Choosing moments to bound the energy of a C₁₁H₁₁ anion with one pentagon in the Hubbard model

The neutral parent is C₁₁H₁₁, with the SMILES [CH2]C1=CC(=C)C(C(=C)C=C)=C1. Its 11 carbons, numbered in that order, have one π orbital each, and the 11 bonds are 1–2–3–4–5, 6–7–8, 9–10, 2–11, 4–6, 6–11 and 7–9. The Hamiltonian is H = −t Σ hᵢⱼ + U Σ nᵢ↑nᵢ↓, where hᵢⱼ = Σσ (c†ᵢσ cⱼσ + h.c.) hops along a bond. Here t = 1 and U = 1.5, so energies are in units of t.

E₀ is the lowest energy of this finite lattice model with 12 π electrons. Which of seven families of constraints raise a lower bound on it most?

Bounds are rounded outwards (lower ones down, upper ones up). Unless stated otherwise, gaps and percentages come from the printed numbers.

The Hückel levels are −2.346, −1.726, −1.227, −0.841, −0.463, 0, 0.364, 0.706, 1.465, 1.900 and 2.169, so 12 free electrons close a shell below a gap of 0.364, at a total of −13.21. With the interaction, the best determinant found, which breaks spin symmetry with |n↑ − n↓| up to 0.62, gives E₀ ≤ −8.318, and a Lanczos vector of spin 0 over 213,444 determinants gives E₀ ≤ −8.777. Their difference, 0.459, serves as the correlation energy.

A ground state makes the matrix ⟨A†B⟩ positive semidefinite for A, B in any list of operators, and has ⟨A†(Σnᵢ − 12)⟩ = 0, so the least ⟨H⟩ under these conditions is a lower bound. The first list has 1, cᵢσ, nᵢ, nᵢ↑nᵢ↓, cᵢ↑cᵢ↓, the spins Sᵢ and their adjoints. Averaging over spin rotations leaves 407 unknown moments, and the bound is −11.707. No state has the optimal moments found. They make atom 9 empty, single and double with probabilities p₀ = 0.000, p₁ = 1.000 and p₂ = 0.000, for which Cauchy–Schwarz limits √(⟨h₇₉⟩² + ⟨h₉,₁₀⟩²) to √(8p₁)(√p₀ + √p₂) = 0.00, yet they have √(0.819² + 1.817²) = 1.99.

At atom 2 the equations of motion are
  [c₂↑, H] = −c₁↑ − c₃↑ − c₁₁↑ + 1.5n₂↓c₂↑,
  [n₂↓c₂↑, H] = 1.5n₂↓c₂↑ − (n₂↓c₁↑ − S⁻₂c₁↓ + c†₁↓c₂↑c₂↓) − (n₂↓c₃↑ − S⁻₂c₃↓ + c†₃↓c₂↑c₂↓) − (n₂↓c₁₁↑ − S⁻₂c₁₁↓ + c†₁₁↓c₂↑c₂↓).
They suggest some of these seven candidates, each taken together with adjoints, spin-rotated images and i ↔ j:
- Hubbard operators: nᵢ↓cᵢ↑ on the 11 atoms
- bond hops: c†ᵢσ cⱼσ′ on the 11 bonds
- spin-dressed electrons: Sᶻᵢcⱼ↑ + S⁻ᵢcⱼ↓ on the 11 bonds
- pair-dressed holes: c†ⱼ↓cᵢ↑cᵢ↓ on the 11 bonds
- spin-3/2 operators: S⁺ᵢcⱼ↓ on the 11 bonds
- assisted hops: Σσ (nᵢ,−σ − ½)c†ᵢσ cⱼσ on the 11 bonds
- three-site density matrices: ρ ⪰ 0 on the 15 connected triples

Each round tries every candidate left. The table gives the share of the remaining gap that it closes, and the best is kept. A row ends when its family is kept. Nothing tried in round 5 reaches 2%, so we stop there. Figures for sets whose bounds aren't printed use unrounded values.

candidate | round 1 | round 2 | round 3 | round 4 | round 5
Hubbard operators | 85%
bond hops | 70% | 2% | 4% | 2% | 1%
spin-dressed electrons | 0% | 56%
pair-dressed holes | 55% | 9% | 12% | 20%
spin-3/2 operators | 0% | 0% | 6% | 0.4% | 0%
assisted hops | 41% | 1% | 1% | 0.5% | <0.1%
three-site density matrices | 67% | 30% | 25%

round | added | moments | largest block | seconds for the kept set | E₀ ≥ | gap/correlation energy
1 | Hubbard operators | 572 | 22 | 0.2 | −9.219 | 96%
2 | spin-dressed electrons | 1173 | 44 | 1.1 | −8.972 | 42%
3 | three-site density matrices | 2028 | 44 | 4.8 | −8.924 | 32%
4 | pair-dressed holes | 2784 | 66 | 9.7 | −8.895 | 26%

The spin-dressed electrons work together with the Hubbard operators: they raise the bound by under 0.001 in round 1, but by 0.247 in round 2. Once the Hubbard operators are in, the gain from bond hops falls from 2.046 to 0.010. Leaving one family out of the final set multiplies its gap by 2.5 (Hubbard operators), 2.1 (spin-dressed electrons), 1.45 (three-site density matrices) and 1.25 (pair-dressed holes).

Here are some uncertified moments of the optima found, beside the trial state's. Spin correlations are left out where the energy needn't fix them yet.

moment | round 1 | round 2 | round 4 | trial state
⟨n₁⟩ | 1.087 | 1.120 | 1.129 | 1.164
⟨n₂⟩ | 1.084 | 1.092 | 1.092 | 1.090
⟨n₃⟩ | 1.168 | 1.238 | 1.259 | 1.318
⟨n₄⟩ | 1.084 | 1.093 | 1.092 | 1.091
⟨n₅⟩ | 1.088 | 1.120 | 1.137 | 1.159
⟨n₁↑n₁↓⟩ | 0.141 | 0.189 | 0.200 | 0.240
⟨n₂↑n₂↓⟩ | 0.246 | 0.254 | 0.258 | 0.261
⟨n₃↑n₃↓⟩ | 0.232 | 0.318 | 0.343 | 0.402
⟨n₄↑n₄↓⟩ | 0.244 | 0.254 | 0.258 | 0.260
⟨n₅↑n₅↓⟩ | 0.145 | 0.193 | 0.211 | 0.238
⟨h₁₂⟩ | 1.265 | 1.231 | 1.210 | 1.226
⟨h₂₃⟩ | 1.046 | 1.074 | 1.089 | 1.098
⟨h₂,₁₁⟩ | 0.946 | 0.943 | 0.949 | 0.909
⟨h₃₄⟩ | 1.086 | 1.117 | 1.121 | 1.133
⟨h₄₅⟩ | 1.298 | 1.266 | 1.245 | 1.255
⟨S₁·S₂⟩ | – | −0.220 | −0.205 | −0.202
⟨S₂·S₃⟩ | – | −0.157 | −0.136 | −0.139
⟨S₂·S₁₁⟩ | – | −0.130 | −0.116 | −0.101
⟨S₃·S₄⟩ | – | −0.169 | −0.148 | −0.150

The mean occupations per one-electron orbital, each rounded on its own, are:

level | round 1 | round 2 | round 4 | trial state
−2.346 | 1.999 | 1.986 | 1.987 | 1.982
−1.726 | 1.990 | 1.975 | 1.976 | 1.972
−1.227 | 1.970 | 1.969 | 1.968 | 1.973
−0.841 | 1.946 | 1.942 | 1.945 | 1.946
−0.463 | 1.879 | 1.900 | 1.908 | 1.916
0.000 | 1.351 | 1.599 | 1.662 | 1.816
0.364 | 0.568 | 0.428 | 0.365 | 0.206
0.706 | 0.212 | 0.112 | 0.095 | 0.094
1.465 | 0.043 | 0.035 | 0.039 | 0.042
1.900 | 0.023 | 0.031 | 0.034 | 0.030
2.169 | 0.018 | 0.021 | 0.021 | 0.024

With the multipliers checked in interval arithmetic, the families kept give −8.895 ≤ E₀ ≤ −8.777. For other values of U, here is the bracket with the first list and Hubbard operators, and the share of it that one more family closes.

U | 1 | 2 | 4 | 8 | 16
E₀ ≤ | −10.135 | −7.524 | −3.347 | 2.743 | 12.138
E₀ ≥ | −10.382 | −8.154 | −4.537 | 1.102 | 10.325
bond hops | 2% | 3% | 4% | 2% | 1%
spin-dressed electrons | 57% | 55% | 52% | 52% | 54%
pair-dressed holes | 12% | 8% | 6% | 4% | 3%
spin-3/2 operators | 0% | 0% | 0% | 0% | 0%
assisted hops | 0.1% | 1% | 3% | 18% | 48%
three-site density matrices | 28% | 31% | 38% | 53% | 71%